The third heavy-hole miniband of a GaAs/AlGaAs superlattice with ten layers in 23 nm

At zero in-plane momentum, a heavy hole's envelope u(z) has H = −(d/dz) p (d/dz) + V, with p = (38.1/m) meV nm² for a relative mass m. These model layers repeat without end:

layer | material | d (nm) | V (meV) | m
1 | Al0.4Ga0.6As | 1.2 | 200 | 0.39
2 | GaAs | 2.5 | 0 | 0.35
3 | Al0.4Ga0.6As | 0.8 | 200 | 0.39
4 | GaAs | 4 | 0 | 0.35
5 | Al0.4Ga0.6As | 1.2 | 200 | 0.39
6 | GaAs | 3 | 0 | 0.35
7 | Al0.4Ga0.6As | 0.8 | 200 | 0.39
8 | GaAs | 4 | 0 | 0.35
9 | Al0.3Ga0.7As | 1.5 | 150 | 0.38
10 | GaAs | 4 | 0 | 0.35

Enclose miniband 3 for all Bloch vectors, in meV.

All bounds are rounded outwards (lower ones down, upper ones up). Widths, gaps and percentages come from the printed bounds.

A free (Neumann) cut lets u jump, so it can only lower the levels. A hard (Dirichlet) one forces u = 0, and can only raise them. Neither leaves any dependence on the Bloch vector. Cutting all ten interfaces leaves boxes with levels V + p(jπ/d)², from j = 0 if free and j = 1 if hard. Here p ≈ 97.69, 108.86, 97.69, 108.86, 97.69, 108.86, 97.69, 108.86, 100.26, 108.86 and pπ²/d² ≈ 669.6, 171.9, 1507, 67.15, 669.6, 119.4, 1507, 67.15, 439.8, 67.15. Rounded outwards, the free levels start 0, 0, 0, 0 and the hard ones 68, 68, 68, 120.

Cutting through the middles of layers 1, 3, 5, 7 and 9 leaves five wells.

between layers | lowest free levels ≥ | lowest hard levels ≤
1 and 3 | 42.7 | 90.6
3 and 5 | 25.0, 104.4 | 44.0, 175.9
5 and 7 | 35.1 | 69.1
7 and 9 | 24.1, 99.1 | 42.2, 168.4
9 and 1 | 26.4, 103.1 | 40.0, 159.4

Sorted, these put miniband 3 in [26.4, 44.0] and miniband 4 above 35.1, which doesn't separate them.

Each level is certified by a count. A layer's solution with end values u and w gives ⟨H − E⟩ = a(u² + w²) − 2buw, where q = √(|E − V|/p), a = pq cot qd and b = pq/sin qd (hyperbolic if E < V). Adding these forms gives an exact Schur complement, a cyclic matrix in which neighbouring interfaces couple by −b (the last by +b if u is antiperiodic). So the levels below E number Σ ⌊qd/π⌋, over layers with E > V, plus that matrix's negative pivots (Wittrick–Williams).

By Floquet theory the bottom of miniband 3 is the third periodic level. At E = 33.7, with p and q unrounded in the later columns:

layer | E − V | q | qd | a | b
1 | −166.3 | 1.3047 | 1.566 | 139.10 | 55.70
2 | 33.7 | 0.5564 | 1.391 | 11.01 | 61.56
3 | −166.3 | 1.3047 | 1.044 | 163.54 | 102.47
4 | 33.7 | 0.5564 | 2.226 | −46.50 | 76.36
5 | −166.3 | 1.3047 | 1.566 | 139.10 | 55.70
6 | 33.7 | 0.5564 | 1.669 | −5.98 | 60.86
7 | −166.3 | 1.3047 | 1.044 | 163.54 | 102.47
8 | 33.7 | 0.5564 | 2.226 | −46.50 | 76.36
9 | −116.3 | 1.0770 | 1.616 | 116.87 | 44.70
10 | 33.7 | 0.5564 | 2.226 | −46.50 | 76.36

From the interface before layer 1, the diagonal is 92.60, 150.11, 174.55, 117.04, 92.60, 133.12, 157.56, 117.04, 70.37, 70.37 and the corner entry −76.36. These rounded entries have pivots 92.6, 117, 142, 43.1, −42.6, 206, 140, 41.8, −69.1, 1.6, of the same signs as the exact ones, so the count is 0 + 2 = 2 and the bottom is above 33.7.

The top of miniband 3 is the third antiperiodic level. At E = 34.9:

layer | E − V | q | qd | a | b
1 | −165.1 | 1.3000 | 1.560 | 138.73 | 55.84
2 | 34.9 | 0.5662 | 1.416 | 9.65 | 62.39
3 | −165.1 | 1.3000 | 1.040 | 163.26 | 102.59
4 | 34.9 | 0.5662 | 2.265 | −51.30 | 80.19
5 | −165.1 | 1.3000 | 1.560 | 138.73 | 55.84
6 | 34.9 | 0.5662 | 1.699 | −7.92 | 62.14
7 | −165.1 | 1.3000 | 1.040 | 163.26 | 102.59
8 | 34.9 | 0.5662 | 2.265 | −51.30 | 80.19
9 | −115.1 | 1.0714 | 1.607 | 116.42 | 44.87
10 | 34.9 | 0.5662 | 2.265 | −51.30 | 80.19

From the interface before layer 1, the diagonal is 87.43, 148.38, 172.91, 111.96, 87.43, 130.81, 155.34, 111.96, 65.12, 65.12 and the corner entry 80.19. These rounded entries have pivots 87.4, 113, 138, 35.9, −91.7, 165, 132, 32.2, −135, −1.7, of the same signs as the exact ones, so the count is 0 + 3 = 3 and the top is below 34.9.

Bisecting on the same count gives the levels for each choice of cut:

cut at | bottom ≥ | top ≤ | excess over the last row's width | time
every interface | 0 | 68 | 6139% | –
every barrier | 26.4 | 44.0 | 1515% | 0.7 s
middle of layer 1 only | 32.70 | 37.17 | 310% | 0.1 s on average
middle of layer 2 only | 33.51 | 34.85 | 23% | –
middle of layer 3 only | 33.62 | 38.28 | 328% | –
middle of layer 4 only | 32.0 | 51.1 | 1652% | –
middle of layer 5 only | 33.60 | 35.39 | 64% | –
middle of layer 6 only | 33.33 | 35.47 | 96% | –
middle of layer 7 only | 33.44 | 39.61 | 466% | –
middle of layer 8 only | 31.5 | 47.9 | 1405% | –
middle of layer 9 only | 31.39 | 35.58 | 284% | –
middle of layer 10 only | 33.2 | 51.6 | 1588% | –
no cut | 33.76 | 34.85 | – | 0.1 s

The free cut in layer 9 loses about 2.4 at the bottom. Adding γu² just after it and subtracting γu² just before it changes nothing in the uncut crystal, but makes the bound 33.28 at γ = 190, 33.76 at γ = 370 and 33.44 at γ = 750 meV nm. These γ are chosen from the uncut crystal's edge state, as about half, once and twice its p(du/dz)/u ≈ 375 there.

With no cut, the bottom is also at most 33.77 and the top at least 34.84, so the width lies in [1.07, 1.09]. Miniband 2 ends in [31.35, 31.36], so the gap below lies in [2.40, 2.42]. Miniband 4 starts in [51.57, 51.58], so the gap above lies in [16.72, 16.74].